Confining the equilibrium size of ²B₂ in three electrons on three charges 5/4 (isosceles triangle with apex angle 120°)

Three electrons move in the continuum around fixed point charges: X(1) and X(3) are each a distance R from X(2), at an angle of 120°. In atomic units Ĥ = h₁ + h₂ + h₃ + 1/r₁₂ + 1/r₁₃ + 1/r₂₃ + C/R, with h = −∇²/2 − (5/4)/r_X(1) − (5/4)/r_X(2) − (5/4)/r_X(3). Here C/R is the centres' exact repulsion, so C is 2·(25/16)/1 + (25/16)/1.732 ≈ 4.027. The point group is C2v, with X(1) at (0, 0.87, −0.17)R, X(2) at (0, 0, 0.33)R and X(3) at (0, −0.87, −0.17)R. E(R) is the lowest level in ²B₂ (transforming like y). Where is its minimum, with the shape held fixed?

Bounds are rounded outwards (lower ones down, upper ones up), C is rounded down in the bound for small R, and each chord's constant term comes from its rounded slope. Gaps and percentages come from the printed numbers, and the gaps are rounded up.

At each size, h is replaced by certified lower bounds on its levels, and 1/r₁₂ by the smaller (Q r₁₂ Q)⁻¹ on a set Q of orbital pairs. That is Bazley's lower bound on E, and it also gives a ρ below the next level. A normalized ψ of K correlated Gaussians gives the upper bound λ, with residual r = (Ĥ − λ)ψ. For a shift c that makes Ĥ + c positive, (Ĥ − E)(Ĥ − ρ)/(Ĥ + c) ≥ 0. This weighted form of Temple's inequality puts E within the gap μ(ρ + c)/(ρ − λ) of λ, for a certified μ ≥ ⟨r|(Ĥ + c)⁻¹|r⟩, rounded up far enough to cover the rounding of λ. An uncertified scan with a small basis locates the well and guides the choice of sizes. At R = 1.73, where ρ = −1.974 and c = 8.273:

K | λ | weighted gap
16 | −2.431 | 0.0281·6.299/0.457 ≤ 0.388
32 | −2.442 | 0.0107·6.299/0.468 ≤ 0.145
64 | −2.4457 | 0.00294·6.299/0.4717 ≤ 0.0393
128 | −2.4467 | 0.000794·6.299/0.4727 ≤ 0.0106
256 | −2.44701 | 0.000173·6.299/0.47301 ≤ 0.00231

The well's lowest upper bound is U = −2.44701, at R = 1.73. Other sizes, each with its own c, can do with fewer Gaussians where they lie well above that:

R | Bazley | ρ | K | λ | weighted gap | best lower bound L | seconds
0.4 | 1.2383 | 1.369 | 16 | 1.340 | 0.0351·15.702/0.029 ≤ 19.005 | 1.2383 | 10
0.95 | −2.1282 | −1.725 | 128 | −2.0581 | 0.000815·8.536/0.3331 ≤ 0.0209 | −2.0790 | 59
1.42 | −2.4617 | −1.968 | 256 | −2.41500 | 0.000174·6.697/0.44700 ≤ 0.00261 | −2.41761 | 250
1.6 | −2.4902 | −1.979 | 256 | −2.44238 | 0.000172·6.405/0.46338 ≤ 0.00238 | −2.44476 | 240
1.73 | −2.4859 | −1.974 | 256 | −2.44701 | 0.000173·6.299/0.47301 ≤ 0.00231 | −2.44932 | 240
1.88 | −2.4826 | −1.987 | 256 | −2.44283 | 0.000169·6.171/0.45583 ≤ 0.00229 | −2.44512 | 210
2.07 | −2.4612 | −1.985 | 256 | −2.42907 | 0.000166·6.07/0.44407 ≤ 0.00227 | −2.43134 | 200
2.6 | −2.4019 | −1.928 | 256 | −2.37715 | 0.000151·5.924/0.44915 ≤ 0.00200 | −2.37915 | 200
3.7 | −2.3250 | −1.967 | 32 | −2.3147 | 0.00575·6.045/0.3477 ≤ 0.1000 | −2.3250 | 9.8
5.5 | −2.3217 | −1.927 | 16 | −2.309 | 0.0108·6.141/0.382 ≤ 0.174 | −2.3217 | 10
8 | −2.3372 | −1.874 | 32 | −2.3229 | 0.00174·6.423/0.4489 ≤ 0.0249 | −2.3372 | 16

Scaling lengths by R turns R²Ĥ into a kinetic energy plus R times a fixed potential, so R²E is concave and lies above its chords. Between sizes a and b, R²(E − U) is therefore at least its own chord less |U|(R − a)(b − R). Give each size with L > U the reach w = R√((L − U)/|U|), rounded down. By Cauchy–Schwarz, E stays above U between two sizes whose reaches add up to more than the step between them:

R | L − U | w | w + next w, against the step
0.4 | 3.68531 | 0.49 | 0.858 > 0.55
0.95 | 0.36801 | 0.368 | 0.523 > 0.47
1.42 | 0.02940 | 0.155 | 0.2035 > 0.18
1.6 | 0.00225 | 0.0485 | —
1.73 | −0.00231 | no reach | —
1.88 | 0.00189 | 0.0522 | 0.2172 > 0.19
2.07 | 0.01567 | 0.165 | 0.597 > 0.53
2.6 | 0.06786 | 0.432 | 1.258 > 1.1
3.7 | 0.12201 | 0.826 | 2.066 > 1.8
5.5 | 0.12531 | 1.24 | 2.93 > 2.5
8 | 0.10981 | 1.69 | —

For small R, uniting the centres and dropping the electrons' repulsion (1s² 2s, charge 15/4) gives E ≥ −15.8203125 + 4.0271/R, which is at least −2.40 up to R = 0.3. Its reach there is 0.0415, and 0.5315 > 0.1 joins it to R = 0.4. Over R ≤ 8, then, E is lowest between R = 1.6 and 1.88 (±8.0%), which proves a local minimum. The chords there, rounded down to R²E ≥ 6.93507 − 8.24604R and 7.79497 − 8.74309R, keep E above −2.4513 and −2.4517, so that minimum is in [−2.4517, −2.44701]. E is at least −2.3217 at R = 5.5 and down to −2.3229 or less at 8, so a barrier separates the well from the latter size. Scaling a trial function of kinetic energy T from its own size a gives E(R) ≤ T(a/R)² + (λ − T)(a/R). That is weakest between R = 3.7 and 5.5, where T = 2.2510 and 2.3355, and keeps E below −2.21 all the way. So the barrier is between 0.12531 and 0.2417 high. The minimum is between 0.10326 and 0.1080 below separated centres with one 1s electron on a charge 5/4, one 1s electron on another charge 5/4 and one 1s electron on another charge 5/4 (−25/32 − 25/32 − 25/32 = −2.34375), a depth known to ±2.2%. Other ways of breaking up, or of changing shape, may lie lower. Bazley's bounds alone first exceed U at R = 0.95 and 2.6, going outwards.